Ising model on the checkerboard lattice, with J₁, J₂, J₂′, J₃, J₄ and h

The infinite checkerboard lattice consists of the integer points (x, y) with x + y odd, with metric R² = x² + y². Only symmetries that also keep the grid of points with x and y both even count. Each site has a spin σ = ±1, and H = Σ J σᵢσⱼ − Σ h σᵢ, counting each pair once, with couplings labelled by symmetry class.

class | R² | example | pairs per site
1 | 2 | (1,0) to (0,1) | 2
2 | 4 | (−1,0) to (1,0) | 1
2′ | 4 | (0,1) to (2,1) | 1
3 | 8 | (−1,0) to (1,2) | 2
4 | 10 | (3,0) to (0,1) | 4

Bound the ground-state energy per site, E₀, for (J₁, J₂, J₂′, J₃, J₄, h) = (−8, −5, 4, 4, 3, 1), (3, −2, 2, 1, −1, 7), (5, 1, 1, −1, −1, 15) and (−20, 20, 7, 16, 4, 82).

With spatial averages M = ⟨σ⟩ and C = ⟨σᵢσⱼ⟩, the energy per site is E = 2J₁C₁ + J₂C₂ + J₂′C₂′ + 2J₃C₃ + 4J₄C₄ − hM. An inequality that holds in every state of a small cluster can be averaged over all the cluster's symmetry images. That makes it a linear constraint on these moments in any configuration, periodic or not. Below, a, b, c, … are the values on a cluster's sites, in order, and brackets give the classes of their pairs. Each step adds a constraint that the last optimum violates, and minimizes E again. The steps were picked from a wider search, with the final certificate known.

For (−8, −5, 4, 4, 3, 1), E = −M − 16C₁ − 5C₂ + 4C₂′ + 8C₃ + 12C₄. Term by term, E ≥ −46 at the moments (M, C₁, C₂, C₂′, C₃, C₄) = (1, 1, 1, −1, −1, −1).
On the pair a (−1,0), b (1,2) [in class 3], L₁ = ⟨(1−a)(1−b)⟩ = 1 − 2M + C₃ ≥ 0. It was −2 at the last optimum; now linear programming gives E ≥ −45 at (0, 1, 1, −1, −1, −1).
On the straight row a (0,−1), b (1,0), c (2,1) [ab, bc in class 1; ac in 3], ⟨(a−b+c)²⟩ = 3 − 4C₁ + 2C₃ ≥ 1, as the sum is odd, so L₂ = 1 − 2C₁ + C₃ ≥ 0. It was −2; now E ≥ −30 at (1, 1, 1, −1, 1, −1).
On (1,0), (−2,1), (1,2) [ac in 2′; ab, bc in 4], (a+b+c)² ≥ 1 gives L₃ = 1 + C₂′ + 2C₄ ≥ 0. It was −2; now E ≥ −22 at (1, 1, 1, 1, 1, −1).
On (1,0), (3,0), (0,1) [ac in 1; ab in 2; bc in 4], (b+c−a)² ≥ 1 gives L₄ = 1 − C₁ − C₂ + C₄ ≥ 0. It was −2; now E ≥ −17 at (0, 0, 1, −1, −1, 0).
The certificate is E + 17 = (1/2)L₁ + 6L₂ + 4L₃ + 4L₄ + (1 − C₂) + (3/2)(1 + C₃), in which no term is negative. From above, a search of periodic cells suggests σ = −1 only at (1,0), (3,0), (0,1), (0,3), with periods (4,0), (0,4) (8-site 2×2 cell). Per cell 8 of 16, 0 of 8, 8 of 8, 16 of 16 and 16 of 32 pairs are antiparallel, which matches the optimum, so E₀ = −17.
Relative to the ordering energy (a uniformly random configuration’s energy minus this one’s), 17, the gap went 171%, 165%, 76%, 29%, 0, and dropping one constraint reopens it to 5.9% (L₁), 65% (L₂), 41% (L₃) or 29% (L₄). For general couplings the multipliers are h/2 on L₁, J₂′ − J₁ − 2J₄ on L₂, J₂′ on L₃, 4J₄ − 2J₂′ on L₄, 2J₂′ − J₂ − 4J₄ on (1 − C₂) and (2J₁ − 2J₂′ + 4J₃ + 4J₄ − h)/2 on (1 + C₃). Varying h alone, the proof holds for 0 ≤ h ≤ 4.

For (3, −2, 2, 1, −1, 7), E = −7M + 6C₁ − 2C₂ + 2C₂′ + 2C₃ − 4C₄. With L₁ to L₄, E ≥ −19 at (1, −1, 1, −1, 1, 1).
On (1,0), (0,1) [in class 1], L₅ = ⟨(1−a)(1−b)⟩ = 1 − 2M + C₁ ≥ 0. It was −2; now E ≥ −16 at (0, −1, 1, −1, −1, 1).
On (0,−1), (3,0), (1,2) [bc in 3; ab, ac in 4], (b+c−a)² ≥ 1 gives L₆ = 1 + C₃ − 2C₄ ≥ 0. It was −2; now E ≥ −12 at (0, −1, 1, −1, −1, 0).
On (1,0), (0,1), (2,1) [ab, ac in 1; bc in 2′], (a+b+c)² ≥ 1 gives L₇ = 1 + 2C₁ + C₂′ ≥ 0. It was −2; now E ≥ −19/2 at (1/2, 0, 1, −1, 0, 1/2).
On (0,1), (2,1) [in class 2′], L₈ = ⟨(1−a)(1−b)⟩ = 1 − 2M + C₂′ ≥ 0. It was −1; now E ≥ −9 at (1/3, −1/3, 1, −1/3, −1/3, 1/3).
On the sites of L₄, (a−b+c)² ≥ 1 gives L₉ = 1 + C₁ − C₂ − C₄ ≥ 0. It was −2/3; now E ≥ −23/3 at (1/3, −1/3, 1/3, −1/3, −1/3, 1/3).
On the square a (1,0), b (0,1), c (2,1), d (1,2) [ab, ac, bd, cd in 1; ad, bc in 2′], ⟨(a+b+c+d−1)²⟩ = 5 − 8M + 8C₁ + 4C₂′ ≥ 1, so L₁₀ = 1 − 2M + 2C₁ + C₂′ ≥ 0. It was −2/3; now E ≥ −13/2 at (1/2, 0, 1/2, 0, 0, 1/2).
The certificate is E + 13/2 = L₁ + (1/2)L₅ + L₆ + (1/4)L₈ + 2L₉ + (7/4)L₁₀. Take σ = −1 only at (0,−1), (3,0), (0,1), (1,4), with periods (4,4), (4,−4) (16-site 2√2×2√2 cell). Per cell 16 of 32, 4 of 16, 8 of 16, 16 of 32 and 16 of 64 pairs are antiparallel, which matches the optimum, so E₀ = −13/2.
Relative to the ordering energy, 13/2, the gap went 192%, 146%, 85%, 46%, 38%, 18%, 0, and dropping one constraint reopens it to 15% (L₁), 7.7% (L₅), 23% (L₆), 7.7% (L₈), 23% (L₉) or 18% (L₁₀). For general couplings the multipliers are (4J₃ + 4J₄ − J₂)/2 on L₁, (J₂ − 2J₂′ − 4J₃ − 4J₄ + h)/2 on L₅, (J₂ − 4J₄)/2 on L₆, (2J₂′ + h − 4J₁ − J₂ − 4J₃ − 4J₄)/4 on L₈, −J₂ on L₉ and (4J₁ + J₂ + 2J₂′ + 4J₃ + 4J₄ − h)/4 on L₁₀. Varying h alone, the proof holds for 6 ≤ h ≤ 14. Below 6 the structure is beaten by σ = −1 only at (1,0), (3,0), (0,1), (0,3), with periods (4,0), (0,4) (8-site 2×2 cell), with moments (0, 0, 1, −1, −1, 0). Above 14 it is beaten by σ = +1 everywhere, with moments (1, 1, 1, 1, 1, 1).

For (5, 1, 1, −1, −1, 15), E = −15M + 10C₁ + C₂ + C₂′ − 2C₃ − 4C₄. With L₁ to L₁₀, E ≥ −16 at (0, −1, −1, 1, 1, 1).
On (−2,−1), (1,0), (0,1) [bc in 1; ac in 3; ab in 4], (b+c−a)² ≥ 1 gives L₁₁ = 1 + C₁ − C₃ − C₄ ≥ 0. It was −2; now E ≥ −71/6 at (1/2, 0, −1, 0, 1/3, 2/3).
On the sites of L₃, (a−b+c)² ≥ 1 gives L₁₂ = 1 + C₂′ − 2C₄ ≥ 0. It was −1/3; now E ≥ −58/5 at (2/5, −1/5, −1, 1/5, 1/5, 3/5).
On (−1,0), (1,0), (0,1) [ac, bc in 1; ab in 2], (a+b+c)² ≥ 1 gives L₁₃ = 1 + 2C₁ + C₂ ≥ 0. It was −2/5; now E ≥ −23/2 at (1/2, 0, −1, 0, 1/2, 1/2).
On (−1,0), (1,0) [in class 2], L₁₄ = ⟨(1−a)(1−b)⟩ = 1 − 2M + C₂ ≥ 0. It was −1; now E ≥ −54/5 at (2/5, −1/5, −1/5, 1/5, 1/5, 3/5).
On the square a (0,−1), b (−1,0), c (1,0), d (0,1) [ab, ac, bd, cd in 1; ad, bc in 2], ⟨(a+b+c+d−1)²⟩ = 5 − 8M + 8C₁ + 4C₂ ≥ 1, so L₁₅ = 1 − 2M + 2C₁ + C₂ ≥ 0. It was −2/5; now E ≥ −21/2 at (1/2, 0, 0, 0, 1/2, 1/2).
The certificate is E + 21/2 = (13/2)L₅ + 2L₁₁ + L₁₂ + (1/4)L₁₄ + (3/4)L₁₅. Take σ = −1 only where 3x + y ≡ 1 mod 8 (8-site cell). Per cell 8 of 16, 4 of 8, 4 of 8, 4 of 16 and 8 of 32 pairs are antiparallel, which matches the optimum, so E₀ = −21/2.
Relative to the ordering energy, 21/2, the gap went 52%, 13%, 10%, 9.5%, 2.9%, 0, and dropping one constraint reopens it to 43% (L₅), 19% (L₁₁), 3.2% (L₁₂), 4.8% (L₁₄) or 2.9% (L₁₅). The simpler choice of σ = −1 only at (0,1), with periods (2,2), (2,−2) (4-site √2×√2 cell) has moments (1/2, 0, 0, 0, 1, 0), so the certificate's nonzero term is L₁₂ = 1, and it lies 1 above the lower bound.

For (−20, 20, 7, 16, 4, 82), E = −82M − 40C₁ + 20C₂ + 7C₂′ + 32C₃ + 16C₄. With L₁ to L₁₅, E ≥ −69 at (1/2, 1/2, 0, 0, 0, −1/2).
On (3,0), (0,1) [in class 4], L₁₆ = ⟨(1−a)(1−b)⟩ = 1 − 2M + C₄ ≥ 0. It was −1/2; now E ≥ −197/3 at (1/3, 1/3, −1/3, −1/3, −1/3, −1/3).
On the centred square a (0,−1), b (2,−1), c (1,0), d (0,1), e (2,1) [ac, bc, cd, ce in 1; ad, be in 2; ab, de in 2′; ae, bd in 3], ⟨(a+b−c+d+e−2)²⟩ = 9 − 12M − 8C₁ + 4C₂ + 4C₂′ + 4C₃ ≥ 1, so L₁₇ = 2 − 3M − 2C₁ + C₂ + C₂′ + C₃ ≥ 0. It was −2/3; now E ≥ −319/5 at (1/5, 1/5, −3/5, 1/5, −3/5, −3/5).
On (0,−1), (3,0), (0,1) [ac in 2; ab, bc in 4], (a+b+c)² ≥ 1 gives L₁₈ = 1 + C₂ + 2C₄ ≥ 0. It was −4/5; now E ≥ −61 at (1/3, 1/3, −1/3, 1/3, −1/3, −1/3).
On a (0,−1), b (2,−1), c (4,−1), d (1,0), e (3,0), f (0,1), g (4,1), k (1,2), l (3,2), add these lines, whose means follow the arrows:
  2(d + e) − 2(a + c) − 4(b + f + g + k + l) → −20M
  2(fk + gl) − 2(bd + be + df + eg) − 3(ad + ce) → −10C₁
  2(af + cg + kl) − 2de → 4C₂
  ab + bc − 2(dk + el) → −2C₂′
  3(bf + bg) → 6C₃
  2(ae + ak + bk + bl + cd + cl + fl + gk) − (dg + ef) → 14C₄
  2fg − 2ac → 0, in a further class 5′, with R² = 16
Over 2⁹ states the least sum is −16, so L₁₉ = 8 − 10M − 5C₁ + 2C₂ − C₂′ + 3C₃ + 7C₄ ≥ 0. It was −4/3; now E ≥ −757/13 at (3/13, 3/13, −7/13, 3/13, −7/13, −3/13).
On a (0,−1), b (−1,0), c (1,0), d (0,1), e (2,1) [ab, ac, bd, cd, ce in 1; ad, bc in 2; de in 2′; ae in 3; be in 4], ⟨(a−b−c+d+e)²⟩ = 5 − 10C₁ + 4C₂ + 2C₂′ + 2C₃ − 2C₄ ≥ 1, so L₂₀ = 2 − 5C₁ + 2C₂ + C₂′ + C₃ − C₄ ≥ 0. It was −4/13; now E ≥ −115/2 at (1/2, 1/2, 0, 1/2, 0, 0).
The certificate is E + 115/2 = (57/4)L₁ + (1/4)L₂ + (11/4)L₁₄ + (29/4)L₁₇ + (21/8)L₁₉ + (19/8)L₂₀. Take σ = −1 only at (1,0), (0,1), (2,1), (1,2), with periods (4,4), (4,−4) (16-site 2√2×2√2 cell). Per cell 8 of 32, 8 of 16, 4 of 16, 16 of 32 and 32 of 64 pairs are antiparallel, which matches the optimum, so E₀ = −115/2.
Relative to the ordering energy, 115/2, the gap went 20%, 14%, 11%, 6.1%, 1.3%, 0, and dropping one constraint reopens it to 17% (L₁), 3.0% (L₁₄), 4.9% (L₁₇), 6.1% (L₁₉) or 1.3% (L₂₀). Dropping just L₂ costs nothing. As C₂′ = 1/2 + (5/4)L₁ − (11/4)L₂ − (9/4)L₁₄ + (1/4)L₁₇ + (1/8)L₁₉ + (7/8)L₂₀, any configuration within ε of E₀ has 1/2 − 11ε ≤ C₂′ ≤ 1/2 + (7/19)ε.

The searches whose results were kept took 0.9 s.